Intermediate Hamiltonians for a potential that changes its power

In the continuum in three dimensions, H = −∇² + V(r) (ħ = 1, mass ½), with V(r) = 4√(1 + r⁴). Bound the lowest level E with ℓ = 0 and with ℓ = 1, by splitting off a solvable harmonic Hamiltonian H₀ and projecting the rest on N functions. Errors, in brackets, are relative to the kinetic energy.

Bounds are rounded outwards (lower ones down, upper ones up). Errors come from the printed numbers.

Write H = H₀ + W with W > 0. By Cauchy–Schwarz, W ≥ Σ|i⟩(B⁻¹)ᵢⱼ⟨j| for any N functions, where Bᵢⱼ = ⟨i|1/W|j⟩. Bazley takes H₀'s lowest eigenstates, so the levels are bounded below by those of an N×N matrix, but capped at the first level of H₀ that is left out. Ritz's upper bound uses ⟨i|W|j⟩ in place of B⁻¹. Integrals and eigenvalues are enclosed in interval arithmetic, and errors are measured from the middle of a validated node count's interval. The tables give that matrix's lowest eigenvalue, the cap, and the resulting bounds.

For ℓ = 0, 8.21291732 < E < 8.21291733, with a kinetic energy near 2.56, and the next level is between 15.602156 and 15.602157, with a kinetic energy near 6.65. The base potential 4r² leaves W = 4√(1 + r⁴) − 4r². H₀'s levels begin 6, 14 and 22, and its first two reduced radial functions are r e^(−r²) and (1 − 4r²/3)r e^(−r²). In the first, ⟨1/W⟩ ≈ 0.518505, whose inverse 1.92862 replaces ⟨W⟩ ≈ 2.29608. For N = 2, with normalized functions, B ≈ [[0.518505, −0.258333], [−0.258333, 0.975449]] and B⁻¹ ≈ [[2.22178, 0.588405], [0.588405, 1.18100]].
N | matrix's lowest | cap | lower | Ritz | lower, next level
1 | 7.929 | 14 | 7.92 (11%) | 8.297 (3.3%) | 14.00 (24%)
2 | 8.1724 | 22 | 8.172 (1.6%) | 8.2168 (0.15%) | 15.23 (5.6%)
3 | 8.20619 | 30 | 8.2061 (0.27%) | 8.21326 (0.013%) | 15.518 (1.3%)
4 | 8.21179 | 38 | 8.2117 (0.048%) | 8.212951 (0.0013%) | 15.582 (0.30%)
6 | 8.2128972 | 54 | 8.212897 (0.00079%) | 8.21291755 (8.8×10⁻⁶%) | 15.6009 (0.019%)

Lowering the base to 4r² − 12 makes W more nearly constant, but lowers the caps. In its lowest state, ⟨1/W⟩ ≈ 0.0701910, whose inverse 14.2468 replaces ⟨W⟩ ≈ 14.2961. For N = 2, with normalized functions, B ≈ [[0.070191033, −0.0038575462], [−0.0038575462, 0.073983993]] and B⁻¹ ≈ [[14.287776, 0.74496865], [0.74496865, 13.555280]].
N | matrix's lowest | cap | lower | Ritz | lower, next level
1 | 8.2468 | 2 | 2.00 (243%) | 8.297 (3.3%) | 2.0 (205%)
2 | 8.212198 | 10 | 8.21219 (0.028%) | 8.2168 (0.15%) | 10.00 (84%)
3 | 8.2126498 | 18 | 8.21264 (0.011%) | 8.21326 (0.013%) | 15.6002 (0.029%)
4 | 8.2128703 | 26 | 8.212870 (0.0018%) | 8.212951 (0.0013%) | 15.60129 (0.013%)
6 | 8.212916503 | 42 | 8.21291650 (0.000032%) | 8.21291755 (8.8×10⁻⁶%) | 15.602102 (0.00082%)
The cap sets the lower bound on E at N = 1.
The lowered base gives the better lower bound on E at N = 2, 3, 4 and 6.

For ℓ = 1, 11.61516241 < E < 11.61516243, with a kinetic energy near 4.54, and the next level is between 19.328923 and 19.328924, with a kinetic energy near 8.64. With the base 4r², H₀'s levels begin 10, 18 and 26, and its first two reduced radial functions are r²e^(−r²) and (1 − 4r²/5)r²e^(−r²). In the first, ⟨1/W⟩ ≈ 0.729433, whose inverse 1.37093 replaces ⟨W⟩ ≈ 1.67093. For N = 2, with normalized functions, B ≈ [[0.729433, −0.355698], [−0.355698, 1.20890]] and B⁻¹ ≈ [[1.60058, 0.470942], [0.470942, 0.965765]].
N | matrix's lowest | cap | lower | Ritz | lower, next level
1 | 11.371 | 18 | 11.37 (5.4%) | 11.671 (1.2%) | 18.00 (15%)
2 | 11.5706 | 26 | 11.570 (0.99%) | 11.6190 (0.085%) | 18.99 (3.9%)
3 | 11.60565 | 34 | 11.6056 (0.21%) | 11.61564 (0.011%) | 19.244 (0.98%)
4 | 11.61303 | 42 | 11.6130 (0.048%) | 11.615231 (0.0015%) | 19.306 (0.27%)
6 | 11.61506798 | 58 | 11.615067 (0.0021%) | 11.6151638 (0.000030%) | 19.3271 (0.021%)

Lowering the base to 4r² − 12 makes W more nearly constant, but lowers the caps. In its lowest state, ⟨1/W⟩ ≈ 0.0733407, whose inverse 13.6350 replaces ⟨W⟩ ≈ 13.6709. For N = 2, with normalized functions, B ≈ [[0.07334071, −0.003394893], [−0.003394893, 0.07534563]] and B⁻¹ ≈ [[13.66349, 0.6156440], [0.6156440, 13.29991]].
N | matrix's lowest | cap | lower | Ritz | lower, next level
1 | 11.6350 | 6 | 6.00 (124%) | 11.671 (1.2%) | 6.0 (154%)
2 | 11.614176 | 14 | 11.61417 (0.022%) | 11.6190 (0.085%) | 14.00 (62%)
3 | 11.614756 | 22 | 11.61475 (0.0091%) | 11.61564 (0.011%) | 19.3268 (0.025%)
4 | 11.615062 | 30 | 11.61506 (0.0023%) | 11.615231 (0.0015%) | 19.32792 (0.012%)
6 | 11.61515875 | 46 | 11.6151587 (0.000082%) | 11.6151638 (0.000030%) | 19.328836 (0.0010%)
The cap sets the lower bound on E at N = 1.
The lowered base gives the better lower bound on E at N = 2, 3, 4 and 6.